Free energy of a spin-3/2 Heisenberg cluster on a prism over a 3-gon

Quantum spins a, b, c, d, e, f of size 3/2 have H = ΣJ S·S′ = a·b + a·d + b·c + b·e + c·f + d·e + e·f + 2 (a·c + d·f). With ħ and Boltzmann's constant 1, bound F = −T ln Z at T = 3.

Bounds are rounded outwards (lower ones down, upper ones up), and the gaps between them come from the printed numbers.

There are 4⁶ = 4096 states. With X = S(S + 1) = 15/4, the means mₙ of Hⁿ over them are m₁ = 0, m₂ = ΣJ²XX′/3 = (7×(15/4)² + 2×4×(15/4)²)/3 = 1125/16 and, with two triangles, abc and def, m₃ = (2/3)ΣΠ(JX) − ΣJ³XX′/6 = (2/3)(2×3375/32) − (5175/16)/6 = 2775/32. Exact integer traces give the next ones as 3578145/256, 14423025/256, 17666531925/4096.

Adding angular momenta, b·(a + c + e) ≥ −33/4, 2 a·c ≥ −15/2, d·(a + e) ≥ −6, f·(c + e) ≥ −6 and 2 d·f ≥ −15/2, so H ≥ −141/4. Parallel spins give the ceiling 99/4.

Z/4096 is the mean over the spectrum of φ(x) = exp(−(1/3)x), whose derivatives alternate in sign. A Gauss, Radau or Lobatto rule replaces the spectrum by a few weighted nodes with the same first K moments. It fixes none, one or both of those two ends as nodes, and the others are the roots of an orthogonal polynomial. By Hermite's remainder it overestimates Z if it has a node at −141/4, and otherwise underestimates it.
K = 2: Radau gives (125/2334) φ(−141/4) + 0.9464 φ(375/188) ≈ 6788 + 0.5, so F ≥ −51.423.
   Radau gives 0.897035 φ(−125/44) + (125/1214) φ(99/4) ≈ 2.3125 + 3×10⁻⁵, so F ≤ −27.468.
K = 3: Lobatto gives 0.021846 φ(−141/4) + 0.9093 φ(−1.029) + 0.06890 φ(99/4) ≈ 2769 + 1 + 2×10⁻⁵, so F ≥ −48.734.
   Gauss, from the roots of 240x² − 296x − 16875, gives 0.536672 φ(−7.79123) + 0.4633 φ(9.025) ≈ 7.2045 + 0.0229, so F ≤ −30.886.
K = 4: Radau, from the roots of x² − 4.914x − 62.97, gives 0.0054275 φ(−141/4) + 0.6329 φ(−5.850) + 0.3617 φ(10.76) ≈ 688.0 + 4.4 + 0.01, so F ≥ −44.574.
   Radau, from the roots of x² + 4.9068x − 52.869, gives 0.372733 φ(−10.1273) + 0.6017 φ(5.220) + 0.02561 φ(99/4) ≈ 10.901 + 0.106 + 7×10⁻⁶, so F ≤ −32.148.
K = 5: Lobatto, from the roots of x² + 1.74672x − 56.1191, gives 0.0021003 φ(−141/4) + 0.45991 φ(−8.4154) + 0.51826 φ(6.6686) + 0.019729 φ(99/4) ≈ 266.2 + 7.6 + 0.1 + 5×10⁻⁶, so F ≥ −41.792.
   Gauss, from the roots of x³ − 3.69738x² − 194.226x + 173.254, gives 0.219520 φ(−12.6874) + 0.63703 φ(0.88077) + 0.14345 φ(15.504) ≈ 15.072 + 0.475 + 0.001, so F ≤ −33.185.
K = 6: Radau, from the roots of x³ − 8.323x² − 171.5x + 464.5, gives 0.00071298 φ(−141/4) + 0.29410 φ(−11.034) + 0.6001 φ(2.497) + 0.1051 φ(16.86) ≈ 90.37 + 11.64 + 0.26 + 0.0004, so F ≥ −38.837.
   Radau, from the roots of x³ + 6.05204x² − 146.387x − 342.188, gives 0.136840 φ(−14.5137) + 0.57338 φ(−2.2094) + 0.2784 φ(10.67) + 0.01141 φ(99/4) ≈ 17.270 + 1.198 + 0.008 + 3×10⁻⁶, so F ≤ −33.702.

Twenty traces took 17 s. Gaps are relative to −T ln 4096 − F, which is 9.27 at the last row's midpoint, and some odd K are skipped.
K | F ≥ | F ≤ | gap
6 | −38.837 | −33.702 | 55%
7 | −36.619 | −33.984 | 28%
8 | −35.268 | −34.130 | 12%
9 | −34.560 | −34.186 | 4.0%
10 | −34.341 | −34.212 | 1.4%
12 | −34.2338 | −34.2238 | 0.11%
14 | −34.22541 | −34.22480 | 0.0066%
16 | −34.224900 | −34.224870 | 0.00032%
17 | −34.2248779 | −34.2248730 | 5.3×10⁻⁵%
For the lower bound at K = 6, the bond-by-bond floor −165/4 gives −41.732, and the floor −23.01 from a certified diagonalization gives −35.133.

The susceptibility has χT = tr M²e^(−H/T)/Z, with M = ΣSᶻ. The same rules bound that trace, on the spectrum weighted by M², and it is divided by the opposite bound on Z. The mean of M² over all states is ΣX/3 = 15/2, that of M²H is (2/9)ΣJXX′ = 275/8, and higher powers of H give 22625/32, 1080005/128, 94571075/512, 6399190455/2048. With K = 12:
T | F ≥ | F ≤ | χT ≥ | χT ≤
12 | −102.624 | −102.623 | 5.198 | 5.199
6 | −55.227 | −55.226 | 3.762 | 3.763
3 | −34.234 | −34.223 | 2.26 | 2.29
3/2 | −28.50 | −26.24 | 0.25 | 10.27
3/4 | −31.73 | −23.18 | 4×10⁻⁶ | no useful bound